Which importance score picks the best cubic operators

Example 1: the molecule C₂H₂ClFO (SMILES OC(Cl)=CF) with its C2–C4 bond stretched to 1.85 Å, in the valence orbitals of 6-31G

The molecule C₂H₂ClFO (SMILES OC(Cl)=CF, with its heavy atoms numbered from the left), with its C2–C4 bond stretched from 1.33 to 1.85 Å. Its nuclei are fixed at these points, in Å:
O −1.615 −0.006 0
C2 −0.281 0.157 0
Cl 0.197 1.802 0
C4 0.985 −1.191 0
F 0.57 −2.484 0
H6 −1.832 −0.95 0
H7 2.051 −1.071 0
We keep 30 electrons in 22 localized RHF/6-31G valence orbitals, freeze 18 core electrons and leave out everything beyond the span of the intrinsic atomic orbitals (built on a minimal ANO-RCC basis). Filled in Hartree–Fock: 1 = sp(O), 2 = pz(O), 3 = σ(O–C2), 4 = σ(O–H6), 5 = σ(C2–Cl), 6 = σ(C2–C4), 7 = πz(C2–C4), 8 = s(Cl), 9 = pz(Cl), 10 = p(Cl), 11 = σ(C4–F), 12 = σ(C4–H7), 13 = s(F), 14 = p(F), 15 = pz(F). Empty: 16 = σ*(O–C2), 17 = σ*(O–H6), 18 = σ*(C2–Cl), 19 = σ*(C2–C4), 20 = πz*(C2–C4), 21 = σ*(C4–F), 22 = σ*(C4–H7).

H is the Hamiltonian in these orbitals, defined by its integrals rounded to doubles, and E₀ is its lowest singlet energy, in this finite basis and not the continuum. Energies are in millihartree, measured from the Hartree–Fock energy, rounded to −710.34086 hartree. Hartree–Fock means the solution that our iterations reach, which need not be the lowest. Bounds are proved, rounding errors included, and other numbers are only computed. The bounds are rounded outwards, and the windows between them come from the printed numbers. A solve can stop short of its optimum, usually by under 0.1 millihartree, so two solves of the same program can differ slightly.

A lower bound L comes from a semidefinite program that writes H − L as a sum of squares, plus terms that vanish at this electron number and spin. The P, Q and G conditions supply the squares O†O in which O is a sum of terms a_p a_q (P), of terms a†_p a†_q (Q), or of terms a†_p a_q and a constant (G). The T2′ condition supplies (C + u)†(C + u) + (C + v)(C + v)†, whose three-body parts cancel. Here C is a sum of cubic terms a†_p a_q a_r, and u and v are sums of single annihilators. We use the doublet part of T2′, in which C has spin ½ and is a sum of terms E_pq a_r, where E_pq = a†_p↑ a_q↑ + a†_p↓ a_q↓. The dual program minimizes the energy over one- and two-electron density matrices that give the vanishing terms a zero mean and no allowed square a negative one. No real state need have these relaxed density matrices. A square's mean is a quadratic form in its coefficients, so each condition says that this form's matrix has no negative eigenvalue. To write it, we normal-order the terms with respect to Hartree–Fock, and count distinct products of spin-orbital operators as orthonormal.

An upper bound comes from a trial state, for which we try two or more choices of orbitals and starting point, suggested by a rough solve with T2′, and keep the most promising. Apart from the bound, we compute the state's second-order perturbation correction, from a random sample of its terms if there are too many to sum.

A selected-CI trial state of about 1 million determinants in localized orbitals gives E₀ ≤ −261.0, and second-order perturbation theory would lower its energy by 0.43. P, Q and G give E₀ ≥ −326.5, so the window between the bounds is 65.5 wide.

The whole T2′ matrix has rows for 22³ = 10648 index triples pqr. It gives E₀ ≥ −264.9, a window of 3.9. We now start from no triples, and add them in batches. In each round every score below proposes the remaining triples that it ranks highest, we solve with each proposal, and we keep the one that gains most. The batches' sizes are drawn at random, first as 2% to 4% of all triples and then as 45% to 90% of those that we have, and rounded to one figure. We stop once we have 97% of the whole matrix's gain, or when the next batch, before rounding, would take us past 70% of its triples. The triples pqr and prq go together, with the larger of their scores. We work out the scores with energies in hartree, and add 10⁻⁷ d_p d_q d_r to break ties. Here d_p is how far the trial state's occupation of p lies from Hartree–Fock's, and Γ_ps,qr = Σ_στ ⟨a†_pσ a†_sτ a_rτ a_qσ⟩ is the two-electron density matrix.
- least change: the least of d_p, d_q and d_r.
- occupied indices: how many of p, q and r are occupied in Hartree–Fock.
- relaxed Γ: the sum of Γ_ps,qr² over s in the present relaxed density matrices, for p and s different from q and r.
- trial Γ: the sum of Γ_ps,qr² over s in the trial state, for p and s different from q and r.
- discrepancy: the sum over s of the squared difference between the present relaxed Γ_ps,qr and the trial state's.
- weighted eigenvectors: the triple's diagonal element in the whole T2′ matrix at the present relaxed density matrices, times its squared coefficient in the ten lowest eigenvectors, each weighted by the size of its eigenvalue, and averaged over pqr and prq.
- random: a random number.

In order of the orbitals, d = 0.008, 0.017, 0.026, 0.022, 0.030, 0.069, 0.216, 0.004, 0.006, 0.003, 0.025, 0.022, 0.004, 0.004, 0.015, 0.030, 0.024, 0.036, 0.082, 0.249, 0.030, 0.023.

Before trying a change, we find the lowest and the fifth-lowest eigenvalue of the enlarged T2′ matrix at the present relaxed density matrices, in thousandths. A negative eigenvalue is a violation, and any above −0.05 is shown as 0. For each proposal we also give its two highest triples, and its commonest patterns. A pattern such as e†ff says that p is an empty valence orbital and q and r are filled.

Round 1, with a batch of at most 300 triples.
score | highest triples | patterns | lowest eigenvalue | fifth
least change | (20,20,20) (7,20,20) | e†fe 28%, e†ee 21%, f†fe 19% | −10.7 | −7.1
occupied indices | (7,7,7) (6,7,7) | f†ff 100% | −2.0 | 0
relaxed Γ | (7,20,20) (20,7,7) | e†ff 47%, f†ee 45% | −21.7 | −8.9
trial Γ | (7,20,20) (20,7,7) | e†ff 49%, f†ee 43% | −13.6 | −4.5
discrepancy | (7,20,19) (20,4,2) | f†ff 32%, f†fe 24%, e†ff 19% | −11.9 | −0.8
weighted eigenvectors | (20,7,7) (7,20,20) | e†ff 43%, f†ee 28% | −22.5 | −10.9
random | (3,14,9) (7,16,15) | f†ff 31%, f†fe 25%, e†ff 17% | −0.5 | 0
Gains (here and below, from the unrounded bounds), largest first: weighted eigenvectors 12.5, relaxed Γ 11.5, trial Γ 5.8, least change 1.9, discrepancy 1.5, occupied indices 0.03, random 0.01.
The best proposal makes 300 triples and gives E₀ ≥ −314.1, a window of 53.1.

Round 2, with a batch of at most 200 triples.
score | highest triples | patterns | lowest eigenvalue | fifth
least change | (19,20,19) (20,19,19) | e†fe 33%, e†ee 24%, f†fe 22% | −6.5 | −4.0
occupied indices | (6,7,7) (5,7,7) | f†ff 100% | −3.9 | −2.5
relaxed Γ | (3,20,16) (9,20,18) | f†ee 54%, e†ff 40% | −7.6 | −4.9
trial Γ | (3,20,16) (15,21,20) | e†ff 49%, f†ee 45% | −6.8 | −4.9
discrepancy | (8,19,8) (13,19,13) | f†ff 40%, f†fe 36%, e†fe 13% | −13.0 | −5.1
weighted eigenvectors | (17,17,4) (13,21,21) | e†ff 30%, f†ee 24%, e†ee 16% | −18.2 | −11.9
random | (16,18,14) (2,22,22) | f†fe 34%, f†ff 28%, e†ff 12% | −6.8 | −2.4
Gains, largest first: weighted eigenvectors 11.4, relaxed Γ 9.4, trial Γ 8.0, discrepancy 3.4, least change 2.9, random 2.3, occupied indices 1.4.
The best proposal makes 499 triples and gives E₀ ≥ −302.6, a window of 41.6.

Round 3, with a batch of at most 300 triples.
score | highest triples | patterns | lowest eigenvalue | fifth
least change | (20,19,19) (6,7,7) | e†fe 32%, e†ee 26%, f†fe 21% | −4.7 | −3.6
occupied indices | (6,7,7) (5,7,7) | f†ff 100% | −3.5 | −2.2
relaxed Γ | (21,14,11) (4,17,16) | f†ee 48%, e†ff 45% | −5.4 | −4.3
trial Γ | (4,17,16) (21,14,11) | e†ff 43%, f†ee 33%, f†fe 13% | −5.8 | −3.8
discrepancy | (8,19,8) (13,19,13) | f†ff 54%, f†fe 32% | −4.3 | −2.9
weighted eigenvectors | (7,20,3) (16,20,20) | e†ff 33%, f†ee 19%, f†fe 14% | −9.7 | −6.2
random | (14,20,4) (22,8,3) | f†fe 36%, f†ff 30%, e†ff 13% | −2.4 | −1.4
Gains, largest first: weighted eigenvectors 11.1, relaxed Γ 8.9, trial Γ 8.4, discrepancy 4.5, least change 4.0, random 1.9, occupied indices 1.7.
The best proposal makes 799 triples and gives E₀ ≥ −291.6, a window of 30.6.

Round 4, with a batch of at most 700 triples.
score | highest triples | patterns | lowest eigenvalue | fifth
least change | (20,19,19) (20,19,6) | f†fe 31%, e†fe 28%, f†ff 14% | −5.1 | −3.6
occupied indices | (5,7,7) (3,7,7) | f†ff 100% | −3.2 | −2.0
relaxed Γ | (4,20,17) (18,3,1) | e†ff 46%, f†ee 34%, f†fe 11% | −4.7 | −3.9
trial Γ | (4,20,17) (8,20,18) | e†ff 40%, f†ee 28%, f†fe 18% | −4.5 | −3.7
discrepancy | (11,20,11) (1,20,1) | f†ff 40%, f†fe 30%, e†ff 15% | −4.8 | −4.0
weighted eigenvectors | (21,21,16) (6,6,2) | e†ff 28%, f†fe 19%, e†fe 19% | −8.5 | −6.6
random | (22,22,1) (10,11,3) | f†ff 37%, f†fe 28%, e†fe 16% | −2.7 | −1.6
Gains, largest first: weighted eigenvectors 12.2, trial Γ 10.6, discrepancy 10.4, relaxed Γ 10.1, least change 5.7, random 3.2, occupied indices 2.4.
The best proposal makes 1498 triples and gives E₀ ≥ −279.4, a window of 18.4.

Round 5, with a batch of at most 1000 triples.
score | highest triples | patterns | lowest eigenvalue | fifth
least change | (20,19,6) (7,6,6) | e†fe 33%, f†fe 23%, e†ee 18% | −1.9 | −1.3
occupied indices | (4,7,7) (7,6,6) | f†ff 100% | −2.2 | −1.0
relaxed Γ | (22,20,12) (1,17,16) | e†ff 49%, f†ee 30%, f†fe 11% | −2.1 | −1.9
trial Γ | (22,20,12) (12,22,7) | e†ff 42%, f†ee 23%, f†fe 20% | −2.2 | −1.8
discrepancy | (2,19,2) (15,19,15) | f†fe 32%, f†ff 31%, e†ff 21% | −2.6 | −2.0
weighted eigenvectors | (16,17,4) (4,16,4) | f†fe 26%, e†ff 21%, e†fe 18% | −4.6 | −3.2
random | (17,14,13) (8,12,8) | f†ff 33%, f†fe 31%, e†fe 16% | −1.1 | −0.9
Gains, largest first: weighted eigenvectors 8.4, discrepancy 7.2, trial Γ 6.6, relaxed Γ 6.3, least change 2.9, random 2.5, occupied indices 1.7.
The best proposal makes 2498 triples and gives E₀ ≥ −270.9, a window of 9.9.

Round 6, with a batch of at most 2000 triples.
score | highest triples | patterns | lowest eigenvalue | fifth
least change | (18,20,6) (20,18,6) | f†fe 32%, e†fe 25%, f†ff 18% | −1.3 | −0.9
occupied indices | (6,7,5) (7,6,5) | f†ff 100% | −1.0 | −0.7
relaxed Γ | (15,21,21) (14,21,18) | e†ff 34%, f†fe 28%, f†ee 16% | −1.2 | −0.9
trial Γ | (21,20,11) (15,21,21) | f†fe 31%, e†ff 29%, e†fe 15% | −1.4 | −0.9
discrepancy | (11,22,18) (8,19,8) | f†fe 31%, f†ff 25%, e†ff 23% | −1.3 | −1.0
weighted eigenvectors | (3,16,15) (12,22,9) | f†fe 36%, f†ff 28%, e†fe 14% | −2.2 | −1.5
random | (1,19,15) (11,22,4) | f†ff 37%, f†fe 33%, e†fe 14% | −0.9 | −0.6
Gains, largest first: weighted eigenvectors 4.9, discrepancy 4.3, trial Γ 3.3, relaxed Γ 3.2, random 1.9, least change 1.8, occupied indices 1.6.
The best proposal makes 4498 triples and gives E₀ ≥ −266.0, a window of 5.0.

So 42% of the triples gain 60.5 of the possible 61.6, or 98%.

Example 2: crotonaldehyde with its C1–C2–C3–C4 dihedral at 180°, in the valence orbitals of 6-31G

The definitions and methods carry over from above, with every symbol now referring to this example.

Crotonaldehyde (C₄H₆O, SMILES C/C=C/C=O, with its heavy atoms numbered from the left), with its C1–C2–C3–C4 dihedral at 180°. Its nuclei are fixed at these points, in Å:
C1 −0.056 0.221 −2.405
C2 −0.017 −0.383 −1.051
C3 −0.002 0.301 0.093
C4 0.036 −0.351 1.395
O 0.051 0.216 2.458
H6 −0.94 −0.124 −2.941
H7 −0.071 1.307 −2.355
H8 0.814 −0.098 −2.979
H9 0 −1.467 −1.02
H10 −0.018 1.383 0.102
H11 0.051 −1.46 1.34
We keep 28 electrons in 26 localized RHF/6-31G valence orbitals, freeze 10 core electrons and leave out everything beyond the span of the intrinsic atomic orbitals (built on a minimal ANO-RCC basis). Filled in Hartree–Fock: 1 = σ(C1–C2), 2 = σ(C1–H6), 3 = σ(C1–H7), 4 = σ(C1–H8), 5 = σ(C2–C3), 6 = π(C2–C3), 7 = σ(C2–H9), 8 = σ(C3–C4), 9 = σ(C3–H10), 10 = σ(C4–O), 11 = π(C4–O), 12 = σ(C4–H11), 13 = sp(O), 14 = p(O). Empty: 15 = σ*(C1–C2), 16 = σ*(C1–H6), 17 = σ*(C1–H7), 18 = σ*(C1–H8), 19 = σ*(C2–C3), 20 = π*(C2–C3), 21 = σ*(C2–H9), 22 = σ*(C3–C4), 23 = σ*(C3–H10), 24 = σ*(C4–O), 25 = π*(C4–O), 26 = σ*(C4–H11).

Energies are in millihartree, measured from the Hartree–Fock energy, rounded to −229.70261 hartree.

A selected-CI trial state of about 1 million determinants in localized orbitals gives E₀ ≤ −319.4, and second-order perturbation theory would lower its energy by 1.9. P, Q and G give E₀ ≥ −439.7, so the window between the bounds is 120.3 wide.

The whole T2′ matrix has rows for 26³ = 17576 index triples pqr. It gives E₀ ≥ −324.7, a window of 5.3. We now start from no triples, and add them in batches.
- median change: the median of d_p, d_q and d_r.
- product: d_p d_q d_r.
- integrals: the sum of (pq|sr)² over s ≠ r.
- amplitudes: the sum over s of the squared first-order amplitude (pq|sr)/(|f_p − f_q| + |f_s − f_r|), with f the diagonal of the spin-averaged Fock matrix, when q and r are occupied and p and s empty or the reverse.

In order of the orbitals, d = 0.023, 0.023, 0.022, 0.023, 0.020, 0.077, 0.023, 0.022, 0.022, 0.018, 0.078, 0.023, 0.005, 0.009, 0.023, 0.022, 0.022, 0.022, 0.020, 0.081, 0.022, 0.024, 0.021, 0.023, 0.078, 0.026.

Round 1, with a batch of at most 500 triples.
score | highest triples | patterns | lowest eigenvalue | fifth
median change | (20,20,20) (20,25,20) | e†fe 32%, e†ee 26%, f†ee 16% | −5.8 | −3.0
product | (20,20,20) (20,25,20) | e†fe 30%, f†fe 22%, e†ee 18% | −6.5 | −5.4
integrals | (13,13,11) (13,25,13) | f†fe 28%, e†fe 24%, f†ff 23% | −10.6 | −7.4
amplitudes | (25,11,11) (11,25,25) | f†ee 50%, e†ff 50% | −15.3 | −10.6
relaxed Γ | (6,20,20) (20,6,6) | e†ff 51%, f†ee 47% | −17.5 | −13.3
weighted eigenvectors | (20,6,6) (6,20,20) | e†ff 55%, f†ee 38% | −18.1 | −14.1
Gains (here and below, from the unrounded bounds), largest first: relaxed Γ 26.8, weighted eigenvectors 25.4, amplitudes 23.6, integrals 12.2, product 0.84, median change 0.36.
The best proposal makes 499 triples and gives E₀ ≥ −412.9, a window of 93.5.

Round 2, with a batch of at most 300 triples.
score | highest triples | patterns | lowest eigenvalue | fifth
median change | (20,20,20) (20,25,20) | e†ee 43%, e†fe 40%, f†ee 12% | −12.9 | −8.7
product | (20,20,20) (20,25,20) | e†fe 37%, e†ee 26%, f†fe 21% | −12.7 | −9.2
integrals | (13,13,11) (13,25,13) | f†fe 33%, e†fe 27%, e†ee 22% | −7.7 | −6.3
amplitudes | (17,4,3) (17,3,2) | e†ff 53%, f†ee 47% | −8.0 | −5.5
relaxed Γ | (7,20,17) (4,20,17) | e†ff 49%, f†ee 44% | −10.1 | −6.2
weighted eigenvectors | (22,6,6) (23,6,6) | e†ff 46%, f†ee 30% | −15.7 | −8.9
Gains, largest first: integrals 23.1, weighted eigenvectors 21.0, amplitudes 18.9, relaxed Γ 17.2, median change 10.0, product 9.4.
The best proposal makes 799 triples and gives E₀ ≥ −389.8, a window of 70.4.

Round 3, with a batch of at most 700 triples.
score | highest triples | patterns | lowest eigenvalue | fifth
median change | (20,20,20) (20,25,20) | e†fe 32%, f†fe 25%, e†ee 18% | −15.3 | −10.1
product | (20,20,20) (20,25,20) | e†fe 29%, f†fe 27%, e†ee 16% | −14.6 | −9.9
integrals | (4,16,4) (2,3,2) | e†fe 31%, f†fe 28%, f†ff 23% | −16.5 | −14.2
amplitudes | (17,4,3) (17,3,2) | e†ff 51%, f†ee 49% | −8.0 | −6.4
relaxed Γ | (7,20,17) (24,11,11) | f†ee 50%, e†ff 47% | −10.4 | −7.8
weighted eigenvectors | (11,24,24) (25,25,25) | e†ff 36%, f†ee 34%, e†ee 11% | −19.0 | −15.8
Gains, largest first: amplitudes 26.7, relaxed Γ 25.8, weighted eigenvectors 25.6, integrals 24.4, median change 16.7, product 14.9.
The best proposal makes 1498 triples and gives E₀ ≥ −363.1, a window of 43.7.

Round 4, with a batch of at most 900 triples.
score | highest triples | patterns | lowest eigenvalue | fifth
median change | (20,20,20) (20,25,20) | f†fe 31%, e†fe 29%, f†ff 16% | −17.3 | −12.6
product | (20,20,20) (20,25,20) | e†fe 30%, f†fe 29%, e†ee 16% | −17.1 | −12.7
integrals | (4,16,4) (2,3,2) | e†fe 30%, f†fe 29%, f†ff 23% | −18.8 | −17.5
amplitudes | (12,26,15) (23,7,1) | e†ff 52%, f†ee 48% | −6.6 | −3.6
relaxed Γ | (9,26,24) (5,26,24) | e†ff 46%, f†ee 45% | −10.2 | −5.9
weighted eigenvectors | (6,11,6) (25,25,20) | e†fe 19%, f†ee 18%, e†ff 18% | −23.8 | −18.9
Gains, largest first: integrals 20.4, weighted eigenvectors 16.3, median change 15.3, product 15.0, relaxed Γ 7.8, amplitudes 6.8.
The best proposal makes 2398 triples and gives E₀ ≥ −342.7, a window of 23.3.

Round 5, with a batch of at most 1000 triples.
score | highest triples | patterns | lowest eigenvalue | fifth
median change | (25,20,20) (26,20,20) | e†fe 31%, f†fe 26%, e†ee 17% | −5.5 | −4.5
product | (25,20,20) (20,25,25) | e†fe 32%, f†fe 25%, e†ee 18% | −5.6 | −4.5
integrals | (21,21,16) (11,11,5) | e†fe 35%, f†fe 35%, f†ff 17% | −12.5 | −9.9
amplitudes | (12,26,15) (23,7,1) | e†ff 53%, f†ee 47% | −2.9 | −1.5
relaxed Γ | (15,8,7) (1,22,21) | e†ff 50%, f†ee 48% | −3.2 | −2.4
weighted eigenvectors | (25,20,11) (25,25,16) | e†fe 20%, e†ff 20%, f†fe 17% | −14.5 | −11.1
Gains, largest first: integrals 7.0, amplitudes 6.0, relaxed Γ 6.0, weighted eigenvectors 5.9, median change 4.8, product 4.7.
The best proposal makes 3398 triples and gives E₀ ≥ −335.7, a window of 16.3.

Round 6, with a batch of at most 2000 triples.
score | highest triples | patterns | lowest eigenvalue | fifth
median change | (26,20,20) (12,20,20) | e†fe 29%, f†fe 25%, e†ee 16% | −5.1 | −2.9
product | (26,20,20) (20,26,25) | e†fe 30%, f†fe 24%, e†ee 18% | −3.3 | −2.8
integrals | (24,24,16) (24,24,18) | f†fe 33%, e†fe 31%, f†ff 16% | −6.9 | −4.9
amplitudes | (12,26,15) (23,7,1) | e†ff 54%, f†ee 46% | −2.4 | −1.6
relaxed Γ | (15,8,7) (22,9,1) | e†ff 51%, f†ee 46% | −2.7 | −1.9
weighted eigenvectors | (26,26,18) (26,26,16) | e†ff 22%, f†fe 17%, e†fe 17% | −7.9 | −5.6
Gains, largest first: relaxed Γ 6.9, amplitudes 6.6, weighted eigenvectors 6.1, integrals 4.9, product 3.3, median change 3.2.
The best proposal makes 5398 triples and gives E₀ ≥ −328.8, a window of 9.4.

Round 7, with a batch of at most 4000 triples.
score | highest triples | patterns | lowest eigenvalue | fifth
median change | (26,20,20) (24,20,20) | e†fe 32%, f†fe 30%, e†ee 17% | −6.1 | −3.2
product | (26,20,20) (20,26,25) | f†fe 31%, e†fe 31%, e†ee 15% | −4.3 | −2.9
integrals | (24,24,16) (24,24,18) | f†fe 35%, e†fe 33%, f†ff 17% | −7.3 | −4.9
amplitudes | (23,14,11) (23,11,5) | e†fe 23%, f†fe 22%, e†ff 18% | −3.5 | −2.6
relaxed Γ | (12,24,17) (8,26,16) | f†fe 28%, e†fe 26%, e†ff 15% | −3.8 | −3.1
weighted eigenvectors | (26,26,18) (26,26,16) | f†fe 31%, e†fe 27%, f†ff 20% | −8.1 | −5.4
Gains, largest first: integrals 3.5, relaxed Γ 3.2, weighted eigenvectors 3.0, product 2.3, amplitudes 2.3, median change 2.2.
The best proposal makes 9398 triples and gives E₀ ≥ −325.3, a window of 5.9.

So 53% of the triples gain 114.4 of the possible 115.0, or 99%.